Which of these steps are valid? Checking proposed lower bounds for the ²S energy of I⁴⁴⁺

In I⁴⁴⁺, N = 9 electrons move around a fixed nucleus of charge Z = 53. In atomic units their nonrelativistic Hamiltonian is H = Σ h_i + Σ 1/r_ij, with h = −½∇² − Z/r and the second sum over the 36 pairs. We bound E, the lowest energy with total spin S = 1/2, orbital angular momentum L = 0 and even parity, in the continuum and not just in a basis set. H conserves those and the z components of S and L, so we fix them all. States and levels of H always mean those of this sector. Working is shown rounded, but the final bounds have been verified in interval arithmetic from the exact integrals. Bounds on E are rounded outwards, and other bounds may be too. Some working uses unrounded values, so its last digits may not match, and a number printed as zero may only be small.

Shells and pairs
The levels of h are −Z²/2n², which is −1404.5 for the K shell (1s) and −351.125 for the L shell (2s and 2p). Call everything orthogonal to them external, or X. There h ≥ −Z²/18 = −156.1. The lowest occupation of the shells is K²L⁷, with a one-electron energy of −(15/8)Z² = −5266.875. Its only ²S term comes from the configuration 1s² 2s 2p⁶. Call it Φ. Here are the hydrogenic pair states, with the mean number of pairs that Φ has in each.
pair | number | ⟨r₁₂⟩ | ⟨1/r₁₂⟩
1s² ¹S | 1 | 0.04127 | 33.12
1s2s ¹S | 1/2 | 0.1164 | 12.29
1s2s ³S | 3/2 | 0.1181 | 9.960
1s2p ¹P° | 3 | 0.09638 | 13.77
1s2p ³P° | 9 | 0.1015 | 11.96
2s² ¹S | 0 | 0.1597 | 7.971
2s2p ¹P° | 3/2 | 0.1269 | 10.14
2s2p ³P° | 9/2 | 0.1680 | 7.039
2p² ¹S | 1 | 0.1289 | 11.49
2p² ³P | 9 | 0.1362 | 8.695
2p² ¹D | 5 | 0.1333 | 9.813
The pairs 2s² ¹S and 2p² ¹S have the same symmetry. The element between them is 0.03562 for r₁₂.

The upper bound
Summed over the pairs, the repulsion is 33.12 + (1/2)·12.29 + (3/2)·9.960 + 3·13.77 + 9·11.96 + (3/2)·10.14 + (9/2)·7.039 + 11.49 + 9·8.695 + 5·9.813 = 388.9, so the hydrogenic state has the energy −4878.0. With Z − q in place of Z in its orbitals, it has −(15/8)(Z² − q²) + 7.338(Z − q). That is least at q = 1.96, and gives E ≤ −4885.1. Hydrogenic orbitals with the separate charges 52.6 for 1s, 50.8 for 2s and 49.3 for 2p, made orthogonal in order of n, give E ≤ −4889.3.

A valid lower bound to start from
Bazley's inequality says that 1/r₁₂ ≥ Π(Π r₁₂ Π)⁻¹Π for any projector Π on pair states. For each pair we may choose Π according to where the other electrons are, since that commutes with everything that acts on the pair. Take Π to project on the KK, KL or LL pair states, whichever makes the number of K electrons 2. The resulting Hamiltonian conserves the occupation of the shells. With two K electrons, each pair within the K and L shells keeps a repulsion of 1/⟨r₁₂⟩. The exception is 2s² ¹S with 2p² ¹S, whose 2 × 2 matrix has to be inverted. That gives them 6.672 and 8.267, with −1.844 between them. All other pairs keep nothing.

Φ keeps a repulsion of 24.23 + (1/2)·8.589 + (3/2)·8.464 + 3·10.38 + 9·9.849 + (3/2)·7.879 + (9/2)·5.951 + 8.267 + 9·7.342 + 5·7.503 = 311.4, which gives an energy of −4955.4. Each other occupation that occurs in the sector has a floor under its energy.
occupation | one-electron energy ≥ | lowest term | repulsion kept | floor
K²L⁶X | −5071.8 | 1s² 2s² 2p⁴ ³P | 240.8 | −4831.0
K²L⁵X² | −4876.7 | 1s² 2s² 2p³ ⁴S° | 185.4 | −4691.3
Of the remaining occupations that symmetry doesn't rule out, K²L⁴X³ has the lowest floor, −4543.9.
So −4955.5 ≤ E ≤ −4889.3. Here, as exercises, are some proposals for other steps that a proof might take. We set them knowing the answers, and any of them may be wrong on purpose. An operator inequality has to hold in every state, so one test function can refute it, but only an argument can confirm it.

Proposal 1
Raise the floor under external d electrons. Count the d orbitals χ with radial part r² exp(−25r) along with the K and L shells. Then every d orbital orthogonal to all of these has ⟨h⟩ ≥ −108.
Check: χ has the weight 0.811 in 3d, at −156.1, and 0.083 in 4d, at −87.8. The combination of those two that is orthogonal to χ has ⟨h⟩ = −(0.083·156.1 + 0.811·87.8)/0.894 = −94.1. In the other direction, an orbital orthogonal to χ has a weight of at most 1 − 0.811 in 3d, and the rest is at −87.8 or above. So ⟨h⟩ ≥ −100.8 is valid, and so is the step.

Proposal 2
Use a mean field. Let σ be 8/9 of the spherically averaged density of Φ, and U its potential. Since Coulomb energies are positive, Σ 1/r_ij ≥ Σ U(r_i) − ½∫σU.
Check: The whole density has the classical energy J = 472. So in Φ the right side has the mean (2·8/9 − 64/81)J = 466, and the left side 389. So the step is false. The positive quantity includes each electron's energy with itself, which is infinite for a point. Onsager's repair spreads each electron over a sphere of radius a, averages U over it, and subtracts N/2a.

Proposal 3
By the Pauli principle, the pair state 2p² ¹S holds at most 1 pair.
Check: Φ has 1. But pairs aren't fermions. That state is an equal sum over three pairs of spin orbitals, and each of those acts as a quasi-spin ½, up if it is full and down if it is empty. The number of pairs in the state is S₊S₋/3 = (S + M)(S − M + 1)/3. The most is at S = 3/2 and M = 1/2, which is 2p⁴ ¹S, with 2·2/3 = 4/3. So the step is false.

Proposal 4
Pay for the singularity with Hardy's inequality. For singlet pairs such as 2s2p ¹P°, use −½∇₁² − ½∇₂² ≥ 0.25/r₁₂².
Check: The pair's kinetic energy is that of its centre of mass, which can be as small as we like, plus −∇² in the relative position. A singlet's relative motion has even angular momentum, at least l = 0. Writing its radial function as y(log r)/√r turns ⟨−∇² − c/r²⟩ into ∫[y′² + ((l + ½)² − c)y²], and y can vary as slowly as we like. So the limit is c = 0.25, and the step is valid. That pair state alone wouldn't have told us, as its two sides are 702.25 and 41.0.

Proposal 5
Let μ and σ² be the mean and variance of H in Φ. Some level lies within σ of μ, so E ≥ μ − σ.
Check: Here μ = −4878.0 and σ² = 5243. The claim is E ≥ −4950.4. But the level within σ of μ needn't be the lowest, unless the second level is above μ + σ = −4805.6. What we have proved is that H is at least −4831.0 on the sector's states orthogonal to Φ, so by the min-max principle its second level is at least that. So the step is unproved. With that floor as β, Temple's inequality E ≥ μ − σ²/(β − μ) gives E ≥ −4989.6.

Proposal 6
Let the pair state ψ = 1s² ¹S keep more, at the price of an attraction in every other pair state: 1/r₁₂ ≥ 29.5|ψ⟩⟨ψ| − κ(1 − |ψ⟩⟨ψ|), with κ = 30.
Check: This gives up 33.12 − 29.5 = 3.62 in ψ. Test it on f = [1 + c(r₁₂ − ⟨r₁₂⟩)]ψ, which keeps the electrons further apart and has ⟨ψ|f⟩ = 1. With u = ⟨r₁₂⟩⟨1/r₁₂⟩ − 1 = 0.367, its repulsion is ⟨1/r₁₂⟩ − 2cu + c²u⟨r₁₂⟩, and its weight outside ψ is c² times the variance of r₁₂, which is 0.000432. At the worst c, 13.1, we find that ψ must give up at least 0.367²/(0.367·0.0413 + 30·0.000432) = 4.79. So the step is false. For a sufficient condition, the Schur complement shows that it is enough to give up 1/(1/Δ + κ/σ²), where Δ = ⟨1/r₁₂⟩ − 1/⟨r₁₂⟩ = 8.90 and σ² = 775 is the variance of 1/r₁₂. That comes to 6.62, so the step becomes valid with 26.5 in place of 29.5.

Proposal 7
Use the screened 2p orbitals of charge 49.3, with projector p, in place of the hydrogenic ones. For l = 1, bound the one-electron operator by h ≥ −354.68p − 220(1 − p).
Check: In the screened orbital itself ⟨h⟩ = −349.41, so no harm shows there. But h couples it to other orbitals. Its squared overlap with the true 2p is [4·49.3·53/102.3²]⁵ = 0.99348. In the true orbital the left side is −351.12, and the right side is −354.68·0.99348 − 220·0.00652 = −353.80. To find a valid coefficient, note that h + 220 has one negative level with l = 1, and that the next level of h is −156.1. So the mean of its inverse in the screened orbital is at most G = −0.99348/131.1 + 0.00652/63.9 = −0.007475. Since that is negative, h + 220 ≥ p/G. Any coefficient of p up to −220 + 1/G = −353.79 is therefore valid, and so is the step.

Proposal 8
Keep part of the repulsion in all the other pair states too. With ψ = 2p² ³P, V = 1/r₁₂ and Q = 1 − |ψ⟩⟨ψ|, use V ≥ 7.34|ψ⟩⟨ψ| + 0.6QVQ.
Check: Bazley's loss Δ = 8.695 − 1/0.1362 = 1.35 is a Schur complement: it is what the coupling QVψ costs when all of QVQ is there to resist it. With only 0.4 of QVQ left, the cost is Δ/0.4 = 3.38, and it is reached by f = [1 + c(r₁₂ − ⟨r₁₂⟩)]ψ with c = 1/(0.4⟨r₁₂⟩) = 18.4. So ψ can keep up to 5.312, and the step is false.